Random isotopes in a harmonic nbo net: the zero-point energy

Atoms of mass 1 on the infinite nbo net (the face and edge centres of a cubic lattice, with square-planar bonds) have one displacement x each. A site has 4 neighbours. A bond costs ½K(x_i − x_j)², with K = 1. Independently, with probability 1/2, each atom has its mass multiplied by 1/9.
Bound the quantum ground-state energy per atom, e, with ħ = 1.

Bounds and ranges, including those in percent, are rounded outwards (lower ends down, upper ends up). Gaps and other percentages come from the printed bounds.

Let ξ = 1 or 9 be the factor on an atom's inverse mass, so that ξ_k = ⟨ξᵏ⟩ = 5, 41, 365, 3281, 29525. With D the force-constant matrix in mass-weighted coordinates, e = ½ tr √D per atom. This is 0.9619 to 0.9620 if every ξ = 1, and 2.8857 to 2.8859 if every ξ = 9. It is jointly concave in the ξ's and, as a trace norm, jointly convex in their square roots. By Jensen's inequality, the uniform crystal with ξ = 5 gives e ≤ 2.152, and that with ξ = 4 = ⟨√ξ⟩² gives e ≥ 1.923. The latter is also the energy of two pure domains, up to rounding.

At most μ₀ = 1 mode per atom can have ω > 0. The moments μ_k = tr Dᵏ per atom are sums over closed walks on the atoms. Staying has the weight 4/m, and stepping along a bond −K/m. Using one atom j times brings a factor ξ_j:
μ₁ = 4ξ₁ = 20
μ₂ = 16ξ₂ + 4ξ₁² = 756
μ₃ = 64ξ₃ + 48ξ₁ξ₂ = 33200
μ₄ = 256ξ₄ + 256ξ₁ξ₃ + 132ξ₂² + 24ξ₁²ξ₂ = 1553628
μ₅ = 1024ξ₅ + 1280ξ₁ξ₄ + 1360ξ₂ξ₃ + 240ξ₁²ξ₃ + 240ξ₁ξ₂² = 75791600

Now 2e sums ω over the modes, and μ_k sums ω²ᵏ. By Hölder's inequality, e ≤ ½√(μ₀μ₁) ≤ 2.2361 and e ≥ ½√(μ₁³/μ₂) ≥ 1.6265. Polynomials that are nonnegative for ω ≥ 0 and have no odd power beyond ω, summed over the modes, do better:
(ω − 3)²(ω − 7)²(ω² + 20ω + 121) = ω⁶ − 137ω⁴ + 9223ω² − 42000ω + 53361 ≥ 0, so 84000e ≤ 53361μ₀ + 9223μ₁ − 137μ₂ + μ₃, or e ≤ 1.9935.
ω(ω − 4)²(ω − 7)²(149ω³ + 3278ω² + 25589ω + 74536) = 149ω⁸ − 20154ω⁶ + 987029ω⁴ − 25852400ω² + 58436224ω ≥ 0, so 116872448e ≥ 25852400μ₁ − 987029μ₂ + 20154μ₃ − 149μ₄, or e ≥ 1.7837.

Such polynomials with n double roots need the moments up to μ_2n, and the best roots are Gauss nodes. The moments are exact, from an expansion in the fluctuations of ξ with the listed number of terms.
n | μ_2n/μ_(2n−1) | terms | e ≥ | e ≤ | gap/upper bound | seconds from n − 1 to n
2 | 46.8 | 112 | 1.7838 | 1.9820 | 10% | 0.003
3 | 50.3 | 732 | 1.8710 | 1.9464 | 3.9% | 0.005
4 | 52.5 | 4484 | 1.9093 | 1.9400 | 1.6% | 0.01
5 | 54.0 | 26660 | 1.9207 | 1.9378 | 0.88% | 0.08
6 | 55.1 | 156692 | 1.9253 | 1.9362 | 0.56% | 0.8
7 | 55.9 | 911672 | 1.9288 | 1.9354 | 0.34% | 4
In all, 1.9288 ≤ e ≤ 1.9354.

The random mixture lies 0.2% to 0.7% above two pure domains, so zero-point motion strictly favours demixing. At other probabilities, with n = 6 or the domains for the lower bound:
probability | μ₁ | μ₂ | e ≥ | e ≤ | excess over domains
0.1 | 7.2 | 156.96 | 1.1542 (domains) | 1.1597 | at most 0.47%
0.25 | 12 | 372 | 1.4428 (domains) | 1.4522 | at most 0.65%
0.75 | 28 | 1172 | 2.4072 | 2.4143 | 0.09% to 0.40%
0.9 | 32.8 | 1436.96 | 2.6933 (domains) | 2.6982 | at most 0.19%